Certifying the spin gap of a 12-site piece of the triangular lattice in the Hubbard model

The sites, with one orbital each, lie on a triangular grid:

     1   2   3   4
   5   6       7   8   9
10  11              12

The 18 nearest-neighbour bonds are 1–2–3–4, 5–6, 7–8–9, 10–11, 1–5, 1–6, 2–6, 3–7, 4–7, 4–8, 5–10, 5–11, 6–11, 8–12 and 9–12. The Hamiltonian is H = −t Σ hᵢⱼ + U Σ nᵢ↑nᵢ↓, where hᵢⱼ = Σσ (c†ᵢσ cⱼσ + h.c.) hops along a bond. Here t = −1 and U = 6, so energies are in units of |t|.

For 12 electrons in this finite lattice model, E(S) is the lowest energy with total spin S. Which spin lies lowest, and by how much?

Bounds are rounded outwards (lower ones down, upper ones up). Gaps and ratios come from the rounded numbers.

The one-electron levels are −2.115, −1.712, −1.587, −1 (three times), −0.463, −0.082, 1.183, 1.686, 2.853 and 3.237, so 12 free electrons close a shell below a gap of 0.537. The odd ring on sites 8, 9 and 12 puts the graph outside Lieb's theorem. The table has the first four of the seven possible spins.

S | multiplets | free electrons | E(S) ≤ (Lanczos vector)
0 | 226,512 | −16.83 | −5.632
1 | 382,239 | −16.29 | −5.449
2 | 196,625 | −15.37 | −5.135
3 | 44,044 | −13.19 | −4.488

The trial states suggest Δ = E(1) − E(0) ≈ 0.183, but a positive lower bound on Δ needs a lower bound on E(1) above −5.632. We minimize ⟨H⟩ over moments for which ⟨A†B⟩ is a positive semidefinite matrix, and verify the dual solution in interval arithmetic. The sector enters as ⟨A†Z⟩ = 0 for Z = Σnᵢ − 12 and the total Sᶻ − S and S⁺, which annihilate a multiplet's top state. Moments are averaged over the four permutations of the sites that preserve H. Rung 0 draws A and B from 1, cᵢσ, nᵢ, nᵢ↑nᵢ↓, cᵢ↑cᵢ↓ and the spins Sᵢ, and each later rung adds a family, all together with adjoints, spin-rotated images and i ↔ j.

rung | added | moments | seconds | E(0) ≥ | E(1) ≥ | Δ ≥ | Δ ≤
0 | – | 347 and 635 | 0.5 | −16.212 | −16.146 | −10.514 | 10.763
1 | nᵢ↓cᵢ↑ on the 12 sites | 486 and 913 | 0.9 | −8.291 | −7.870 | −2.238 | 2.842
2 | Sᶻᵢcⱼ↑ + S⁻ᵢcⱼ↓ on the 18 bonds | 1273 and 2574 | 7.3 | −6.391 | −6.285 | −0.653 | 0.942

No rung proves Δ > 0: the last leaves 0.836 between the bounds on E(1), which is 4.6 times the expected gap. The differences of each rung's two lower bounds, 0.421 and 0.106 from rung 1 on, are only estimates. At rung 1, a rotation-invariant mixture with only ⟨S²⟩ ≥ 2 has 486 moments and gives E(1) ≥ −8.291, a loss of 0.421. Keeping Sᶻ = 1 but dropping the condition on S⁺ gives −7.870, with no loss at these digits.

Some uncertified moments at rung 2, beside the symmetry-averaged trial states', are:

moment | S = 0, optimum | S = 0, trial | S = 1, optimum | S = 1, trial
⟨Sᶻ₁⟩ | 0.000 | 0.000 | 0.069 | −0.096
⟨Sᶻ₂⟩ | 0.000 | 0.000 | 0.044 | 0.114
⟨Sᶻ₃⟩ | 0.000 | 0.000 | 0.007 | −0.052
⟨Sᶻ₄⟩ | 0.000 | 0.000 | 0.190 | 0.235
⟨Sᶻ₅⟩ | 0.000 | 0.000 | 0.057 | 0.192
⟨Sᶻ₆⟩ | 0.000 | 0.000 | 0.093 | 0.337
⟨Sᶻ₈⟩ | 0.000 | 0.000 | −0.021 | −0.074
⟨Sᶻ₉⟩ | 0.000 | 0.000 | 0.119 | −0.002
⟨h₁₂⟩ | −0.620 | −0.696 | −0.625 | −0.615
⟨h₁₅⟩ | −0.762 | −0.760 | −0.751 | −0.872
⟨h₁₆⟩ | −0.489 | −0.077 | −0.514 | −0.418
⟨h₂₃⟩ | −0.814 | −0.602 | −0.814 | −0.833
⟨h₂₆⟩ | −0.643 | −0.652 | −0.625 | −0.386
⟨h₃₄⟩ | −0.600 | −0.644 | −0.606 | −0.564
⟨h₄₇⟩ | −0.503 | −0.070 | −0.437 | −0.075
⟨h₄₈⟩ | −0.637 | −0.722 | −0.642 | −0.748
electrons per orbital at −1.587 | 1.669 | 1.406 | 1.671 | 1.581
electrons per orbital at −1.000 | 1.350 | 1.301 | 1.320 | 1.299
electrons per orbital at −0.463 | 0.851 | 0.845 | 0.884 | 1.041
electrons per orbital at −0.082 | 0.741 | 0.991 | 0.758 | 0.748

For other values of U the first rungs give these lower bounds on Δ.

U | E(0) ≤ | E(1) ≤ | difference | rung 1 | rung 2
−8 | −53.171 | −48.403 | 4.768 | 2.233 | 2.623
−2 | −23.932 | −22.928 | 1.004 | 0.156 | 0.398
1 | −13.905 | −13.567 | 0.338 | −0.029 | 0.215
2 | −11.376 | −11.194 | 0.182 | −0.843 | −0.159
4 | −7.610 | −7.588 | 0.022 | −2.054 | −0.722
8 | −4.457 | −4.253 | 0.204 | −2.104 | −0.500
16 | −2.383 | −2.251 | 0.132 | −1.390 | −0.205